Elementary eigenfunctions of an electron and the charges 5 and −3 at E = −1/2

An electron in ℝ³ has H = −½Δ − 5/r_A + 3/r_B in atomic units, with A and B fixed R apart. In ξ = (r_A+r_B)/R and η = (r_B−r_A)/R, some eigenfunctions are an exponential times a polynomial. At which distances does that happen for axial angular momentum 0 and energy −1/2? Which levels are these, and what bounds follow at other R?

Bounds are rounded outwards (lower ones down, upper ones up). Slacks come from the printed bounds.

Put p = (1/2)R and ψ = f(ξ)g(η). Then 2r_Ar_B(H + 1/2) acts on fg as X + Y, where
X = −(ξ²−1)∂² − 2ξ∂ + p²(ξ²−1) − 4pξ and Y = −(1−η²)∂² + 2η∂ + p²(1−η²) − 16pη,
the last coefficients being R times the charges' sum 2 and difference 8. A solution needs Xf = αf and Yg = −αg. With s = ξ − 1, X acts as follows on the powers of s that multiply e^(−ps):
1 → −2p − 2ps,
s → −2 + (2p − 2)s.
So it keeps polynomials of degree 1. In w = −η − 1, −Y has the same form, and keeps those of degree 7:
1 → −14p − 14pw,
w → −2 + (−10p − 2)w − 12pw²,
w² → −8w + (−6p − 6)w² − 10pw³,
w³ → −18w² + (−2p − 12)w³ − 8pw⁴,
w⁴ → −32w³ + (2p − 20)w⁴ − 6pw⁵,
w⁵ → −50w⁴ + (6p − 30)w⁵ − 4pw⁶,
w⁶ → −72w⁵ + (10p − 42)w⁶ − 2pw⁷,
w⁷ → −98w⁶ + (14p − 56)w⁷.

The leading minors of α minus the first tridiagonal matrix are
α + 2p,
α² + 2α − 4p².
The leading minors of α minus the second tridiagonal matrix begin
α + 14p,
α² + 24pα + 2α + 140p²,
α³ + 30pα² + 8α² + 284p²α + 60pα + 12α + 840p³ − 504p²,
α⁴ + 32pα³ + 20α³ + 344p²α² + 256pα² + 108α² + 1408p³α − 1296p²α + 384pα + 144α + 1680p⁴ − 16128p³ − 6048p².
Eliminating α, the two determinants share a root, for p ≠ 0, exactly when 1024p¹⁰ − 90128p⁸ + 2201560p⁶ − 12390105p⁴ + 16581600p² − 3472875 = 0. That has 5 positive roots. The zeros of f on ξ > 1 and of g on |η| < 1 then say which level it is, by Sturm's theorem, and it is named after its united-atom limit.

p ≈ 0.5063, R₀ in [1.0125, 1.0126], α ≈ −2.42: f ≈ (ξ+0.42)e^(−pξ) has no node and g ≈ (η+20.57)(η+13.76)(η+9.06)(η+5.62)(η+3.13)(η+1.51)(η−0.73)e^(pη) has one node, so this is 2pσ.
p ≈ 1.253, R₀ in [2.5061, 2.5062], α ≈ 1.70: f ≈ (ξ−1.48)e^(−pξ) has one node and g ≈ (η+8.59)(η+5.86)(η+3.98)(η+2.62)(η+1.68)(η+1.13)(η−0.84)e^(pη) has one node, so this is 3pσ.
p ≈ 2.328, R₀ in [4.6567, 4.6568], α ≈ −5.76: f ≈ (ξ+0.81)e^(−pξ) has no node and g ≈ (η+4.55)(η+3.10)(η+2.13)(η+1.47)(η+1.09)(η−0.62)(η−0.93)e^(pη) has 2 nodes, so this is 3dσ.
p ≈ 5.624, R₀ in [11.248, 11.249], α ≈ 10.29: f ≈ (ξ−1.09)e^(−pξ) has one node and g ≈ (η+2.32)(η+1.75)(η+1.39)(η+1.15)(η+1.03)(η−0.79)(η−0.96)e^(pη) has 2 nodes, so this is 4dσ.
p ≈ 7.010, R₀ in [14.019, 14.02], α ≈ −15.06: f ≈ (ξ+0.93)e^(−pξ) has no node and g ≈ (η+1.83)(η+1.41)(η+1.16)(η+1.03)(η−0.66)(η−0.88)(η−0.98)e^(pη) has 3 nodes, so this is 4fσ.

By the virial theorem the product RE falls along a level as R grows. So (−1/2)R₀/R is a lower bound at every R < R₀, and an upper bound at every R > R₀. Here it is beside enclosures from long Laguerre and Legendre series with proved tails, the slack being its distance from their nearer end:
level | R | bound | enclosure | slack/(−E)
2pσ | 1 | E ≥ −0.5063 | [−0.4953, −0.4952] | 2.2%
2pσ | 1.1 | E ≤ −0.4602 | [−0.5384, −0.5383] | 15%
3pσ | 2.4 | E ≥ −0.5222 | [−0.4808, −0.4807] | 8.6%
3pσ | 2.6 | E ≤ −0.4819 | [−0.5168, −0.5167] | 6.7%
3dσ | 4.5 | E ≥ −0.5175 | [−0.4688, −0.4687] | 10%
3dσ | 5 | E ≤ −0.4656 | [−0.5651, −0.5650] | 18%
4dσ | 11 | E ≥ −0.5114 | [−0.4939, −0.4938] | 3.5%
4dσ | 12 | E ≤ −0.4686 | [−0.5174, −0.5173] | 9.4%
4fσ | 13 | E ≥ −0.5393 | [−0.4718, −0.4717] | 14%
4fσ | 15 | E ≤ −0.4673 | [−0.5229, −0.5228] | 11%